Exactly solvable pieces for the SU(4) Heisenberg model on a modulated face-centred cubic lattice, J = (3/4, 1, 1/2)

SU(4) spins, each with four colours, sit on an infinite face-centred cubic lattice with a periodic pattern of couplings. Its 3D cell has two sites (A1, A2), and A2(1,1,0) is A2 shifted by (1,1,0) cells. Each cell's twelve bonds form three symmetry classes:
class 1, J₁ = 3/4: A1–A2, A1–A2(1,1,0), A1–A2(1,0,1), A1–A2(0,1,1) (making separate nets)
class 2, J₂ = 1: A1–A2(1,0,0), A1–A2(0,1,0), A1–A2(0,0,1), A1–A2(1,1,1) (making separate nets)
class 3, J₃ = 1/2: A1–A1(1,0,0), A1–A1(0,1,0), A2–A2(1,0,0), A2–A2(0,1,0) (making sheets)
H = Σ J Pᵢⱼ counts each bond once, and Pᵢⱼ swaps two sites' colours. Bound the ground-state energy per site, e.

Decimal bounds are rounded outwards (lower ones down, upper ones up). Gaps and percentages come from the printed numbers.

Let pₖ be the mean of ⟨P⟩ over class k. The classes have 2, 2 and 2 bonds per site, so e = (3/2)p₁ + 2p₂ + p₃. An operator inequality on a small piece, averaged over its symmetry copies, constrains p₁, p₂ and p₃ in any state. Minimizing e under such constraints gives a lower bound. A piece's sites are numbered as listed. The sum C of all swaps within a set equals Σ (column − row) over the boxes of its Young diagram, which has at most four rows, and subsets' diagrams combine by the Littlewood–Richardson rule. Diagrams are given by row lengths, in the order of the C terms.

Single bonds allow −1 ≤ p₁, p₂, p₃ ≤ 1, so e ≥ −9/2, with the optimum p = (−1, −1, −1).

Stars.
(a) On the eight-arm star {A1, A2, A2(1,0,0), A2(0,1,0), A2(0,0,1), A2(1,1,0), A2(1,0,1), A2(0,1,1), A2(1,1,1)}, P₁₂+P₁₃+P₁₄+P₁₅+P₁₆+P₁₇+P₁₈+P₁₉ = C(1…9) − C(2…9) has minimum −3, at [3,3,2,1] [3,3,2] (C = −3, 0), [4,2,2,1] [4,2,2] (C = −1, 2), [4,3,1,1] [4,3,1] (C = 1, 4) and others, and next −2. Its bonds 1–2, 1–6, 1–7, 1–8 (class 1) and 1–3, 1–4, 1–5, 1–9 (class 2) give 4p₁ + 4p₂ ≥ −3, which the last optimum's −8 violates.
(b) The eight-arm star {A1, A1(1,0,0), A1(−1,0,0), A1(0,1,0), A1(0,−1,0), A2(1,0,0), A2(0,1,0), A2(0,0,1), A2(1,1,1)} has the levels of (a). Its bonds 1–6, 1–7, 1–8, 1–9 (class 2) and 1–2, 1–3, 1–4, 1–5 (class 3) give 4p₂ + 4p₃ ≥ −3, which the last optimum's −8 violates.
(c) On the twelve-arm star {A1, A2, A1(1,0,0), A1(−1,0,0), A1(0,1,0), A1(0,−1,0), A2(1,0,0), A2(0,1,0), A2(0,0,1), A2(1,1,0), A2(1,0,1), A2(0,1,1), A2(1,1,1)}, P₁₂+P₁₃+P₁₄+P₁₅+P₁₆+P₁₇+P₁₈+P₁₉+P₁,₁₀+P₁,₁₁+P₁,₁₂+P₁,₁₃ = C(1…13) − C(2…13) has minimum −3, at [4³,1] [4³] (C = 3, 6), [5,4,3,1] [5,4,3] (C = 6, 9), [5,5,2,1] [5,5,2] (C = 9, 12) and others, and next −2. Its four class-1, four class-2 and four class-3 bonds give 4p₁ + 4p₂ + 4p₃ ≥ −3, which the last optimum's −12 violates.
By (a), (b) and (c), e = (1/4)(4p₁ + 4p₂) + (1/8)(4p₂ + 4p₃) + (1/8)(4p₁ + 4p₂ + 4p₃) ≥ −3/4 − 3/8 − 3/8 = −3/2, now at p = (0, −3/4, 0).

Simplices gain nothing, as p = (0, −3/4, 0) still satisfies the one inequality kept for these pieces: p₁ + p₂ + p₃ ≥ −3, from equal weights on the triangle {A1, A2, A2(1,0,0)}.

Complete multipartite pieces.
(d) On the complete bipartite graph of 2 + 4 sites {A1, A2, A1(−1,0,0), A1(0,−1,0), A2(1,0,0), A2(0,1,0)}, P₁₃+P₁₄+P₁₅+P₁₆+P₂₃+P₂₄+P₂₅+P₂₆ = C(1…6) − C(3…6) − C(1,2) has minimum −4, at [2,2,1,1] [2,2] [1,1] (C = −5, 0, −1), [3,1³] [3,1] [1,1] (C = −3, 2, −1), [2,2,1,1] [2,1,1] [2] (C = −5, −2, 1) and others, and next −3. Its bonds 1–5, 1–6, 2–3, 2–4 (class 2) and 1–3, 1–4, 2–5, 2–6 (class 3) give 4p₂ + 4p₃ ≥ −4, which the last optimum's −3 satisfies.
They gain nothing, as p = (0, −3/4, 0) still satisfies all 9 inequalities kept for these pieces. The others aren't listed here.

Pieces with weighted inner bonds gain nothing, as p = (0, −3/4, 0) still satisfies all 179 inequalities kept for these pieces, which aren't listed here.

Trial states give upper bounds.
A group of n sites, antisymmetrized in n colours, has P = −1 inside. Between groups of n and m sites with s colours in common, ⟨P⟩ = s/(nm).
Colour {A1} with 1 and {A2, A1(0,−1,0), A2(0,−1,0)} with 2,3,4, and repeat by (1,1,0), (1,−1,0) and (0,0,1). Then p₁ = (−1 + 4 × 0 + 3 × 1/3)/8 = 0, p₂ = (−1 + 4 × 0 + 3 × 1/3)/8 = 0 and p₃ = (−1 + 4 × 0 + 3 × 1/3)/8 = 0, so e ≤ 0.
Colour {A1, A2, A1(0,−1,0), A2(1,0,0)} with 1,2,3,4, and repeat by (1,1,0), (1,−1,0) and (0,0,1). Then p₁ = (2 × (−1) + 6 × 1/4)/8 = −1/16, p₂ = (2 × (−1) + 6 × 1/4)/8 = −1/16 and p₃ = (2 × (−1) + 6 × 1/4)/8 = −1/16, so e ≤ −9/32 = −0.28125.
Random colours have e = 9/8, and the second state gains 45/32 on that.

Each row keeps the pieces above it, except in the last column. Gaps run from the exact fractions above to the −9/32 of the second state, relative to that gain.
pieces added | inequalities kept for these pieces (the strongest for each left side) | e ≥ | gap | e ≥ from these and single bonds
single bonds | 6 | −4.5000 | 300% | −4.5000
stars | 22 | −1.5000 | 87% | −1.5000
simplices | 1 | −1.5000 | 87% | −4.5000
complete multipartite pieces | 9 | −1.5000 | 87% | −2.2500
pieces with weighted inner bonds | 179 | −1.5000 | 87% | −2.3393
The last column also rests on:
  4p₁ + 4p₂ ≥ −4, from equal weights on the complete bipartite graph of 2 + 4 sites {A1, A1(1,0,0), A2(1,0,0), A2(1,1,0), A2(1,0,1), A2(1,1,1)}
  4p₁ + 4p₃ ≥ −4, from equal weights on the complete bipartite graph of 2 + 4 sites {A1, A2(1,0,0), A2, A1(1,0,0), A1(0,−1,0), A2(1,1,0)}
  6p₁ + 6p₂ − p₃ ≥ −7, from weights 2 (1–3, 1–4, 1–5, 2–3, 2–4, 2–5) and −1 (1–2) on the 5-site piece {A1, A1(1,0,0), A2(1,0,0), A2(1,1,0), A2(1,0,1)}
  8p₁ + 8p₂ + 8p₃ ≥ −10, from weights 2 (1–2, 1–3, 1–4, 1–5, 1–6, 1–7, 1–8, 1–9) and 1 (2–4, 2–5, 3–4, 3–5, 6–8, 6–9, 7–8, 7–9) on the 9-site piece {A1, A2, A2(1,1,0), A2(1,0,0), A2(0,1,0), A2(0,0,1), A2(1,1,1), A2(1,0,1), A2(0,1,1)}
  for complete multipartite pieces, e = (3/16)(4p₂ + 4p₃) + (5/16)(4p₁ + 4p₂) + (1/16)(4p₁ + 4p₃) ≥ −3/4 − 5/4 − 1/4 = −9/4
  for pieces with weighted inner bonds, e = (1/2)p₂ + (1/14)(6p₁ + 6p₂ − p₃) + (15/112)(8p₁ + 8p₂ + 8p₃) ≥ −1/2 − 1/2 − 75/56 = −131/56
Of the inequalities kept in all rows together, 202 aren't printed above, as no bound in the table needs them.

So −1.5000 ≤ e ≤ −0.2812. The second state leaves slack 5/2 in (a), 5/2 in (b) and 9/4 in (c). Multiplied by 1/4, 1/8 and 1/8, that is 51%, 26% and 23% of the gap of 39/32. With e ≤ −9/32, single bonds and the lettered inequalities force p₁ ≤ 0.980; p₂ ≤ 0.969.

With unweighted pieces alone, the bound depends on the number of colours as follows:
colours | inequalities that decide | e ≥
2 | 4p₂ ≥ −1 (four-arm star); 3p₁ + 3p₂ + 2p₃ ≥ 0 (square pyramid) | −1/8
3 | 4p₁ + 4p₂ ≥ −2 (eight-arm star); 4p₂ + 4p₃ ≥ −2 (eight-arm star); 4p₁ + 4p₂ + 4p₃ ≥ −2 (twelve-arm star) | −1
4 | 4p₁ + 4p₂ ≥ −3 (eight-arm star); 4p₂ + 4p₃ ≥ −3 (eight-arm star); 4p₁ + 4p₂ + 4p₃ ≥ −3 (twelve-arm star) | −3/2
5 | 4p₁ + 4p₂ ≥ −4 (eight-arm star); 4p₂ + 4p₃ ≥ −4 (eight-arm star); 4p₁ + 4p₂ + 4p₃ ≥ −4 (twelve-arm star) | −2
6 | p₂ ≥ −1 (bond); 4p₁ + 4p₂ ≥ −5 (eight-arm star); 4p₁ + 4p₂ + 4p₃ ≥ −5 (twelve-arm star) | −19/8
8 | p₂ ≥ −1 (bond); 4p₁ + 4p₂ ≥ −7 (eight-arm star); 4p₁ + 4p₂ + 4p₃ ≥ −7 (twelve-arm star) | −25/8